A moment bootstrap for the t–J model on the diamond lattice at n = 2/3

Spin-½ electrons move on an infinite three-dimensional lattice with sites A and B in each cell, and the operators c are projected so that no site is doubly occupied. Each cell's bonds, with the far end's cell offset in brackets, are A–B, B–A(1,0,0), B–A(0,1,0), B–A(0,0,1). Each site has four bonds.

  H = Σ_bonds [−t T_ij + J(S_i·S_j − (1/4) n_i n_j)],

with T_ij = Σ_σ (c†_iσ c_jσ + h.c.), n_i = n_i↑ + n_i↓ and S_i the spin at i. Here t = 1 and J = 0.4. There are n = 2/3 electrons per site, or 4/3 per cell, and e is the ground-state energy per site. Which families of operators raise the lower bound on e most?

Bounds on e are rounded outwards (lower ones down, upper ones up), and a tiny safety margin can shift even round values. Gaps and percentages come from the rounded bounds.

For any operators O_a, the matrix ⟨O_a† O_b⟩ is positive semidefinite. The expectation values (moments) of a ground state averaged over the symmetries of H obey this. So the least energy of all symmetric moments that do, and that have the given density, is a lower bound, which a sum of squares certifies. Sites are named by position, so B100 is site B of cell (1,0,0). The equation of motion
  [c↑(A111), H] = −[c↑(B011) + c↑(B101) + c↑(B110) + c↑(B111)] − 0.1 [n(B011) + n(B101) + n(B110) + n(B111)] c↑(A111) + 0.2([S(B011) + S(B101) + S(B110) + S(B111)]·σ c(A111))↑ + 0.5 n(A111) [c↑(B011) + c↑(B101) + c↑(B110) + c↑(B111)] − (S(A111)·σ [c(B011) + c(B101) + c(B110) + c(B111)])↑
suggests which O to try, with σ the Pauli matrices.

Positive density matrices on single bonds, kept throughout, give e ≥ −1.6001. At that optimum the amplitudes g = ⟨c†_i↑ c_j↑⟩ around a site have Σg² = 4 × 0.1667² ≈ 0.111, within Pauli's limit ⟨n↑⟩(1 − ⟨n↑⟩) = 0.333 × 0.667 ≈ 0.222. Operators are taken from windows: those of radius 0 to 2, counted in bonds, around the sites B000 A001 B001 A010 B010 B100 A101 A110 hold 8, 22 and 58 sites. Taking as O every c_i and c†_i in the largest window gives −1.5130. That optimum has Σg² = 4 × 0.153² ≈ 0.094. The site is empty, spin up or spin down with probabilities 0.333, 0.3335 and 0.3335, and Cauchy–Schwarz limits Σg² to 0.333 × 0.3335 ≈ 0.111. With windows of radius 0, 1 and 2 this bound is −1.6001, −1.5345 and −1.5130.

Upper bounds come from trial states. Uncorrelated sites, filled at random, have energy −4/45. A Fermi sea with one fixed spin direction on each site (a net spin of 0.33 per site) gives e ≤ −0.7570. Separate rods holding 3/4 of the bonds, in matrix-product states of bond dimension 120, give e ≤ −0.7971. A gap is the distance from a lower bound to −0.7971, relative to the energy −4/45 + 0.7971 ≈ 0.7082 gained over the uncorrelated sites.

Each round now tries every remaining family and keeps the best. One-site operators fill the window of radius 2, and the others that of radius 1, which has 24 bonds. Here a pair i, j is a bond; a triple i, j, k is any three connected sites; l is two bonds from i; ñ_i = n_i − 2/3. Adjoints and all spin components are included. The 5-site ρ is the density matrix of the sites A000 B000 A001 A010 A100. A ground state also has ⟨[H, O]⟩ = 0, which is tried for number-conserving O of low degree whose equation needs no new moments. Trials above a size limit were skipped. Each entry is the rise of the rounded lower bound, in percent of the distance 0.7159 from −1.5130 to the upper bound, and 0 stands for anything under 0.05.
family | new moments at first | round 1 | round 2 | round 3 | round 4
{n_i, S_i, c†_i c_j} | 128 | 34.9 | 0 | 0 | 0
c_i c_j | 22 | 0 | 0.1 | 0 | 0
ñ_i c_j | 73 | 23.7 | 0.9 | kept | kept
S_i c_j | 105 | 63.6 | kept | kept | kept
S_i S_j | 32 | 4.4 | 0 | 0 | 0
ñ_i ñ_j c_k | 439 | 5.1 | 0 | not tried | not tried
c†_i c_l | 190 | 0 | 0 | 0 | 0
S_i c_l | 407 | 0 | 0.9 | 0.8 | kept
S_i S_l | 147 | 0 | 0 | 0 | 0
5-site ρ | 51 | 49.3 | 0.1 | 0.1 | 0.2
⟨[H, O]⟩ = 0 | 0 | no equations | no equations | 0 | 0
Once S_i c_j is in, the gain from S_i c_l grows from 0% to 0.9%. Most of what 5-site ρ offered in round 1 is also supplied by S_i c_j. Most of what {n_i, S_i, c†_i c_j} offered in round 1 is also supplied by S_i c_j.

In the ladder each row adds to those above it. The last columns are some uncertified means at one optimum. Sums and limits use their unrounded values.
added | moments | largest matrix | seconds for this solve alone | lower bound | gap | T_ij | S_i·S_j | n_i n_j | Σg² | its Cauchy–Schwarz limit
bonds only | 4 | 2 | <0.1 | −1.6001 | 113% | 0.667 | −0.250 | 0.333 | 0.111 | 0.111
c_i | 27 | 58 | <0.1 | −1.5130 | 101% | 0.612 | −0.270 | 0.361 | 0.094 | 0.111
S_i c_j | 132 | 106 | 0.6 | −1.0576 | 37% | 0.443 | −0.127 | 0.351 | 0.049 | 0.111
ñ_i c_j | 251 | 154 | 2 | −1.0510 | 36% | 0.428 | −0.143 | 0.398 | 0.046 | 0.111
S_i c_l | 957 | 262 | 22 | −1.0456 | 35% | 0.433 | −0.124 | 0.398 | 0.047 | 0.111
5-site ρ | 991 | 262 | 23 | −1.0439 | 35% | 0.434 | −0.118 | 0.402 | 0.047 | 0.111
A spin with four neighbours has Σ_j S_i·S_j ≥ −1.5. In the row 'c_i', a site holds a spin with probability 0.667, which allows −1.001, yet the sum is −1.082. The later rows respect this to 0.01.

From the bound −1.0439 after round 4, leaving out c_i costs 0.0875; S_i c_j costs 0.0677; S_i c_l costs 0.0062; ñ_i c_j costs 0.0041; 5-site ρ costs 0.0017.

The gap 0.2468 of the best bound splits among the terms of H by the difference of their uncertified means:
term | coefficient per site | mean in the bound | in the best trial state | part of the gap
T_ij | −2 | 0.4344 | 0.3323 | 0.2042
S_i·S_j | 0.8 | −0.1182 | −0.0629 | 0.0442
n_i n_j | −0.2 | 0.4023 | 0.4107 | −0.0017
These approximate parts add up to 0.2467.

Result: −1.0439 ≤ e ≤ −0.7971, a gap of 35%. The best mean-field energy found, −0.7570, is too high by 0.0401 to 0.2869.